A parabolic quantum dot with Dresselhaus coupling in a magnetic field

An electron in the continuum plane has H = ½π² + 18r² + (1/3)(σ_xπ_x − σ_yπ_y) + ½σ_z, with π = p + 1.75(−y, x) for a field B = 3.5, Pauli matrices σ and ħ = m = e = 1. Enclose E, the second level with J = L_z − σ_z/2 = 3/2.

Bounds, including intermediate ones, are rounded outwards (lower ones down, upper ones up). Relative gaps and percentages come from the printed numbers.

The Fock–Darwin frequencies are Ω = √(36 + 3.0625) = 6.25 and Ω ± B/2 = 8 and 4.5. With n₊ and n₋ circular quanta, L_z = n₊ − n₋ and the energy is 6.25 + 8n₊ + 4.5n₋ + ½σ_z. The coupling raises n₊ while turning ↓ to ↑, with the squared element (1/3·8)²(n₊ + 1)/6.25 = (256/225)(n₊ + 1), and raises n₋ while turning ↑ to ↓, with 0.36(n₋ + 1). The sector is a chain with energies aᵢ and bonds bᵢ from i to i + 1:
i | n₊, n₋, spin | aᵢ | bᵢ²
0 | 1, 0, ↓ | 13.75 | 512/225
1 | 2, 0, ↑ | 22.75 | 0.36
2 | 2, 1, ↓ | 26.25 | 256/75
3 | 3, 1, ↑ | 35.25 | 0.72
4 | 3, 2, ↓ | 38.75 | 1024/225
5 | 4, 2, ↑ | 47.75 | 1.08
6 | 4, 3, ↓ | 51.25 | 256/45

Cutting the chain gives upper bounds. For lower bounds, Cauchy–Schwarz trades each bond b of the tail for shifts −w and −b²/w of its two sites. If the tail then stays above ε, there are at most as many levels below ε as negative pivots dᵢ = aᵢ − ε − bᵢ²/dᵢ₊₁.

Keep 3 sites, with w alternating between 0.28 and 0.047 from b₂ on. Site 3 becomes 35.25 − 0.047 − (256/75)/0.28 ≥ 23.0125, and site 4 becomes 38.75 − 0.28 − 0.72/0.047 ≥ 23.1508. Every two sites these rise by 8.4 and 4.8. At ε = 22.8825:
  d₂ = 3.3675 − 0.28 ≈ 3.088
  d₁ = −0.1325 − 0.36/3.088 ≈ −0.2491
  d₀ = −9.1325 + (512/225)/0.2491 ≈ 0.0026
With one negative pivot, E ≥ 22.8825. The plain cut at ε = 22.8918 has
  d₂ = 3.3582
  d₁ = −0.1418 − 0.36/3.36 ≈ −0.249
  d₀ = −9.1418 + (512/225)/0.249 ≈ −0.0030
With two negative pivots, E ≤ 22.8918.

Keep 5 sites, with w alternating between 0.19 and 0.039 from b₄ on. Site 5 becomes 47.75 − 0.039 − (1024/225)/0.19 ≥ 23.75778362, and site 6 becomes 51.25 − 0.19 − 1.08/0.039 ≥ 23.36769230. Every two sites these rise by 6.5 and 3.3. At ε = 22.88267297:
  d₄ = 15.86732703 − 0.19 ≈ 15.677327
  d₃ = 12.36732703 − 0.72/15.677327 ≈ 12.32140083
  d₂ = 3.36732703 − (256/75)/12.32140083 ≈ 3.090302252
  d₁ = −0.13267297 − 0.36/3.090302252 ≈ −0.2491664294
  d₀ = −9.13267297 + (512/225)/0.2491664294 ≈ 0.00000016
With one negative pivot, E ≥ 22.88267297. The plain cut at ε = 22.88267342 has
  d₄ = 15.86732658
  d₃ = 12.36732658 − 0.72/15.867327 ≈ 12.32195032
  d₂ = 3.36732658 − (256/75)/12.32195032 ≈ 3.090314155
  d₁ = −0.13267342 − 0.36/3.090314155 ≈ −0.2491664307
  d₀ = −9.13267342 + (512/225)/0.2491664307 ≈ −0.00000033
With two negative pivots, E ≤ 22.88267342.

In exact arithmetic, with gaps relative to the oscillator energy 6.25:
sites | first w | lower | upper | relative gap | seconds
2 | 0.12 | 22.87 | 23.00 | 0.021 | 0.04
3 | 0.28 | 22.8825 | 22.8918 | 0.0015 | 0.04
4 | 0.046 | 22.882672 | 22.882710 | 6.1e-6 | 0.05
5 | 0.19 | 22.88267297 | 22.88267342 | 7.2e-8 | 0.04

The eigenstate's weights on sites 0 to 4 are about 0.0256, 0.9382, 0.0353, 8.0e-4 and 2.3e-6 (uncertified). They give ⟨σ_z⟩ ≈ 0.878. Second-order perturbation theory from site 1 gives 22.75 + (512/225)/9 − 0.36/3.5 ≈ 22.9000, which is above the best upper bound by 0.28% of 6.25.

The lowest level at six values of J:
J | without the coupling | lower | upper
3/2 | 13.75 | 13.50314 | 13.50315
1/2 | 5.75 | 5.62491 | 5.62492
−1/2 | 6.75 | 6.64749 | 6.64750
−3/2 | 11.25 | 11.05052 | 11.05053
−5/2 | 15.75 | 15.45827 | 15.45828
−7/2 | 20.25 | 19.87012 | 19.87013
Of these, J = 1/2 is the lowest. Any other J has n₊ ≥ 2 or n₋ ≥ 4, so its quanta carry at least 16. Completing squares with a share 0.1 of that energy absorbs the coupling, and leaves at least 6.25 + 0.9·16 + min(−0.5 − (32/225)/0.1, 0.5 − 0.08/0.1) ≥ 18.727, so J = 1/2 is the ground state.